Density-matrix bounds for trans-azomethane (CH₃NNCH₃) as the N1–N2 bond stretches, (10e, 9o)

The model geometry is C2h, with these bond lengths in Å: C1–N1, C2–N2 1.43; N1–N2 1.24; C1–H1, C1–H3, C2–H5, C2–H6 1.09; C1–H2, C2–H4 1.09. Angles: N2–N1–C1 115°, H2–C1–N1 113°, H1–C1–N1 108°. Dihedrals: H1–C1–N1–N2 122°, C2–N2–N1–C1 180°, N2–N1–C1–H2 0°. From there N1–N2 is set to r = 1.1, 1.24, 1.5, 1.8, 2.1, 2.5 and 3.1 Å, the pieces moving rigidly. At each point H is the Coulomb Hamiltonian of 10 electrons in the 9 natural orbitals of a ¹Ag CASSCF/6-31G solution, with 11 inner orbitals (5 ag, 1 bg, 1 au, 4 bu) kept full. This finite model is defined by its integrals in double precision, and its lower bounds say nothing about the continuum.

Orbitals at 1.24 Å (C2h labels; main atomic weights):
1 (bu): mixed; N 2s 55%, N 2p 37%
2 (ag): σ(C1–H2, C2–H4); C 2p 47%, H2/H4 1s 41%
3 (bu): σ(C1–H2, C2–H4); C 2p 46%, H2/H4 1s 42%
4 (ag): σ(N1–N2); N 2p 90%
5 (au): π(N1–N2); N 2p 98%
6 (bg): π*(N1–N2); N 2p 97%
7 (bu): σ*(N1–N2); N 2p 66%, N 2s 27%
8 (ag): σ*(C1–H2, C2–H4); H2/H4 1s 53%, C 2p 31%
9 (bu): σ*(C1–H2, C2–H4); H2/H4 1s 52%, C 2p 30%

E(r) is H's lowest singlet eigenvalue, in millihartree (mEh) from −187.964 hartree. The correlation energy will mean its depth below the restricted Hartree–Fock solution of H that is reached from Φ, the closed-shell determinant of these orbitals with most weight in that state. How do the lower bounds hold up along this path, and do MP2 or coupled cluster fall below them?

Energy bounds are rounded outwards (lower ones down, upper ones up), and MP2, CCSD and CCSD(T) energies towards E. The bounds' gaps, and the percentages that follow, come from the printed numbers.

⟨H⟩ is linear in the one- and two-electron density matrices (the moments), so its minimum under conditions that every state obeys is a lower bound, here certified in interval arithmetic. The minimizing moments are called the optimum. With annihilators a, occupations n = a†a and their total N, ⟨B†B⟩ ≥ 0 for any linear combination B of monomials aa (D), a†a† (Q) or a†a (G). For aaa (T1) or a†aa (T2), the three-electron terms cancel in ⟨B†B + BB†⟩ ≥ 0. The moments are spin-invariant, and obey the sum rules ⟨X(N − 10)⟩ = ⟨XS_z⟩ = 0 for X = 1 or a†a.

Full CI gives the trial state Ψ (¹Ag), which is numerically exact, so the gaps below are the lower bounds' own slack.
r | natural occupations | weight of Φ | correlation energy | E ≤
1.1 Å | 2.00 1.99 1.98 1.98 1.94 0.06 0.02 0.02 0.01 | 0.95 | 102 | −66.632
1.24 Å | 2.00 1.98 1.98 1.98 1.91 0.09 0.03 0.02 0.02 | 0.93 | 121 | −121.297
1.5 Å | 1.99 1.98 1.98 1.94 1.83 0.18 0.06 0.02 0.02 | 0.87 | 164 | −92.343
1.8 Å | 2.00 1.98 1.98 1.85 1.63 0.37 0.16 0.02 0.02 | 0.74 | 227 | −31.602
2.1 Å | 2.00 1.98 1.98 1.61 1.33 0.67 0.40 0.02 0.02 | 0.52 | 310 | −0.017
2.5 Å | 2.00 1.98 1.98 1.29 1.11 0.89 0.71 0.02 0.02 | 0.31 | 420 | 6.975
3.1 Å | 2.00 1.98 1.98 1.10 1.03 0.97 0.90 0.02 0.02 | 0.22 | 520 | 7.149

Lower bounds, with each gap as a share of the correlation energy:
r | DQ | DQG | DQG+T1 | DQG+T1+T2
1.1 Å | −282 (211%) | −69.58 (2.9%) | −67.818 (1.2%) | −66.704 (0.071%)
1.24 Å | −404 (234%) | −125.61 (3.6%) | −123.182 (1.6%) | −121.469 (0.14%)
1.5 Å | −545 (276%) | −100.54 (5.0%) | −96.32 (2.4%) | −93.067 (0.44%)
1.8 Å | −695 (292%) | −43.92 (5.4%) | −37.16 (2.4%) | −33.218 (0.71%)
2.1 Å | −836 (270%) | −7.59 (2.4%) | −3.56 (1.1%) | −1.040 (0.33%)
2.5 Å | −1060 (254%) | 2.65 (1.0%) | 5.794 (0.28%) | 6.802 (0.041%)
3.1 Å | −1304 (252%) | 5.444 (0.33%) | 6.764 (0.074%) | 7.116 (0.0063%)
mean seconds | 0.2 | 0.3 | 0.7 | 5.2

Next is the DQG optimum, uncertified. An eigenvalue is the least value of a condition's mean square over B with coefficients of norm 1 (– if above −10⁻⁵).
r | DQG gap | largest difference from Ψ's occupations | T1 eigenvalue | T2 eigenvalue | gap closed by T1
1.1 Å | 2.948 | 0.0052 | −0.0023 | −0.0058 | 60%
1.24 Å | 4.313 | 0.0097 | −0.0037 | −0.0071 | 56%
1.5 Å | 8.197 | 0.019 | −0.0096 | −0.014 | 51%
1.8 Å | 12.318 | 0.017 | −0.023 | −0.038 | 55%
2.1 Å | 7.573 | 0.022 | −0.030 | −0.048 | 53%
2.5 Å | 4.325 | 0.045 | −0.044 | −0.072 | 73%
3.1 Å | 1.705 | 0.025 | −0.025 | −0.042 | 77%

At 1.24 Å, Ψ has the leading weights |222220000⟩ 0.927, |222202000⟩ 0.035, |222111100⟩ 0.012 (digits are occupations of that point's natural orbitals, in order). The DQG optimum violates T1, for example on orbitals 2, 3 [σ(C1–H2, C2–H4)], 4 [σ(N1–N2)] and 8, 9 [σ*(C1–H2, C2–H4)]. Take B₁ = a₉↑a₄↑a₃↑ and B₂ = a₈↑a₄↑a₂↑ (braces are anticommutators).
rounded mean of | Ψ | DQG
{B₁†, B₁} = n₃↑n₄↑n₉↑ + (1−n₃↑)(1−n₄↑)(1−n₉↑) = 1 − n₃↑ − n₄↑ − n₉↑ + n₃↑n₄↑ + n₃↑n₉↑ + n₄↑n₉↑ | 0.0041 | 0.0032
{B₂†, B₂} = n₂↑n₄↑n₈↑ + (1−n₂↑)(1−n₄↑)(1−n₈↑) | 0.0046 | −0.0003
{B₁†, B₂} = [n₄↑ + (1−n₄↑)]a†₃↑a†₉↑a₈↑a₂↑ = a†₃↑a†₉↑a₈↑a₂↑ | 0.0043 | 0.0025
The last column's −0.0003 for B₂ is already impossible, and the cross term makes it worse. For B = B₁ − B₂, ⟨B†B + BB†⟩ = 0.0032 − 0.0003 − 2×0.0025 = −0.0021, against 0.0001 in Ψ. Alone, this 2×2 block gives E ≥ −125.45, closing 3.7% of the gap.

That optimum also violates T2, for example on orbitals 4 [σ(N1–N2)], 5 [π(N1–N2)] and 6 [π*(N1–N2)]. Take B₁ = a†₄↓a₆↓a₅↑ and B₂ = a†₄↑a₆↑a₅↑.
rounded mean of | Ψ | DQG
{B₁†, B₁} = (1−n₄↓)n₅↑n₆↓ + n₄↓(1−n₅↑)(1−n₆↓) = n₄↓ − n₄↓n₅↑ − n₄↓n₆↓ + n₅↑n₆↓ | 0.0044 | 0.0025
{B₂†, B₂} = (1−n₄↑)n₅↑n₆↑ + n₄↑(1−n₅↑)(1−n₆↑) | 0.0012 | 0.0006
{B₁†, B₂} = −[n₅↑ + (1−n₅↑)]a†₄↑a†₆↓a₆↑a₄↓ = −a†₄↑a†₆↓a₆↑a₄↓ | −0.0018 | −0.0028
In the last column the cross term's size exceeds the Cauchy–Schwarz limit √(0.0025×0.0006) = 0.0012. For B = B₁ + B₂, ⟨B†B + BB†⟩ = 0.0025 + 0.0006 − 2×0.0028 = −0.0025, against 0.0020 in Ψ. Alone, this 2×2 block gives E ≥ −125.57, closing 0.9% of the gap.

At 1.8 Å, where the DQG gap is largest in mEh, Ψ has the leading weights |222220000⟩ 0.743, |222202000⟩ 0.139, |222111100⟩ 0.042. The DQG optimum violates T2, for example on orbitals 4 [σ(N1–N2)], 5 [π(N1–N2)], 6 [π*(N1–N2)] and 7 [σ*(N1–N2)]. Take B₁ = a†₄↓a₇↓a₅↑ and B₂ = a†₅↓a₆↓a₅↑.
rounded mean of | Ψ | DQG
{B₁†, B₁} = (1−n₄↓)n₅↑n₇↓ + n₄↓(1−n₅↑)(1−n₇↓) = n₄↓ − n₄↓n₅↑ − n₄↓n₇↓ + n₅↑n₇↓ | 0.178 | 0.188
{B₂†, B₂} = n₅↑(1−n₅↓)n₆↓ + (1−n₅↑)n₅↓(1−n₆↓) | 0.028 | 0.021
{B₁†, B₂} = −[n₅↑ + (1−n₅↑)]a†₅↓a†₇↓a₆↓a₄↓ = −a†₅↓a†₇↓a₆↓a₄↓ | 0.064 | 0.081
In the last column the cross term's size exceeds the Cauchy–Schwarz limit √(0.188×0.021) = 0.063. For B = B₁ − 2B₂, ⟨B†B + BB†⟩ = 0.188 + 4×0.021 − 4×0.081 = −0.052, against 0.034 in Ψ. Alone, this 2×2 block gives E ≥ −42.56, closing 11% of the gap.

That optimum also violates T1, for example on orbitals 4 [σ(N1–N2)], 5 [π(N1–N2)], 6 [π*(N1–N2)] and 7 [σ*(N1–N2)]. Take B₁ = a₇↑a₆↑a₄↓ and B₂ = a₆↓a₆↑a₅↑.
rounded mean of | Ψ | DQG
{B₁†, B₁} = n₄↓n₆↑n₇↑ + (1−n₄↓)(1−n₆↑)(1−n₇↑) = 1 − n₄↓ − n₆↑ − n₇↑ + n₄↓n₆↑ + n₄↓n₇↑ + n₆↑n₇↑ | 0.002 | 0.004
{B₂†, B₂} = n₅↑n₆↑n₆↓ + (1−n₅↑)(1−n₆↑)(1−n₆↓) | 0.002 | −0.002
{B₁†, B₂} = [n₆↑ + (1−n₆↑)]a†₄↓a†₇↑a₆↓a₅↑ = a†₄↓a†₇↑a₆↓a₅↑ | 0.001 | 0.010
The last column's −0.002 for B₂ is already impossible, and the cross term makes it worse. For B = B₁ − B₂, ⟨B†B + BB†⟩ = 0.004 − 0.002 − 2×0.010 = −0.018, against 0.002 in Ψ. Alone, this 2×2 block gives E ≥ −43.26, closing 5.4% of the gap.

At 3.1 Å, Ψ has the leading weights |222111100⟩ 0.239, |222220000⟩ 0.219, |222202000⟩ 0.203. The DQG optimum violates T2, for example on orbitals 4 [σ(N1–N2)], 5 [π(N1–N2)], 6 [π*(N1–N2)] and 7 [σ*(N1–N2)]. Take B₁ = a†₄↓a₇↑a₅↑ and B₂ = a†₅↓a₆↑a₅↑.
rounded mean of | Ψ | DQG
{B₁†, B₁} = (1−n₄↓)n₅↑n₇↑ + n₄↓(1−n₅↑)(1−n₇↑) = n₄↓ − n₄↓n₅↑ − n₄↓n₇↑ + n₅↑n₇↑ | 0.375 | 0.476
{B₂†, B₂} = n₅↑(1−n₅↓)n₆↑ + (1−n₅↑)n₅↓(1−n₆↑) | 0.162 | 0.089
{B₁†, B₂} = −[n₅↑ + (1−n₅↑)]a†₅↓a†₇↑a₆↑a₄↓ = −a†₅↓a†₇↑a₆↑a₄↓ | 0.246 | 0.230
In the last column the cross term's size exceeds the Cauchy–Schwarz limit √(0.476×0.089) = 0.206. For B = B₁ − 2B₂, ⟨B†B + BB†⟩ = 0.476 + 4×0.089 − 4×0.230 = −0.088, against 0.039 in Ψ. Alone, this 2×2 block, the better of two tried, gives E ≥ 5.510, closing 3.9% of the gap.

MP2, CCSD (iterated from the CISD amplitudes) and CCSD(T) are floating-point values for the same H, on the restricted Hartree–Fock solution that Φ relaxes to. A value below a lower bound is marked with the first rung that shows it. A ? means that the printed bounds do not decide. Unmarked values lie above E.
r | HOMO–LUMO gap (hartree) | MP2 | CCSD | CCSD(T)
1.1 Å | 0.87 | −44.0 | −66.41 | −66.43
1.24 Å | 0.72 | −96.7 | −120.73 | −120.79
1.5 Å | 0.52 | −67.6 | −90.0 | −90.2
1.8 Å | 0.38 | −14.8 | −24.7 | −25.3
2.1 Å | 0.30 | −2.4 < DQG+T1+T2 | 0.84 | −0.92 ?
2.5 Å | 0.23 | −65.7 < DQG | −12.1 < DQG | −16.5 < DQG
3.1 Å | 0.17 | −275.0 < DQG | −21.0 < DQG | −27.8 < DQG
MP2 is below this H's exact energy at 2.1 Å, 2.5 Å and 3.1 Å, at 3.1 Å by at least 7.116 − (−275.0) = 282.116 mEh (54% of the correlation energy). CCSD is below this H's exact energy at 2.5 Å and 3.1 Å, at 3.1 Å by at least 7.116 − (−21.0) = 28.116 mEh (5.4% of the correlation energy). CCSD(T) is below this H's exact energy at 2.5 Å and 3.1 Å, at 3.1 Å by at least 7.116 − (−27.8) = 34.916 mEh (6.7% of the correlation energy).

One point's lower bound and another's upper bound enclose E(3.1 Å) − E(1.24 Å), which the trial energies put at 128.446.
conditions | at least | at most | width over that
DQG | 5.444 − (−121.297) = 126.741 | 7.149 − (−125.61) = 132.759 | 4.7%
DQG+T1 | 6.764 − (−121.297) = 128.061 | 7.149 − (−123.182) = 130.331 | 1.8%
DQG+T1+T2 | 7.116 − (−121.297) = 128.413 | 7.149 − (−121.469) = 128.618 | 0.16%
DQG proves that 1.24 Å is the lowest of these points in this orbital space, whereas DQ cannot rule out 1.1 Å, 1.5 Å, 1.8 Å, 2.1 Å, 2.5 Å or 3.1 Å.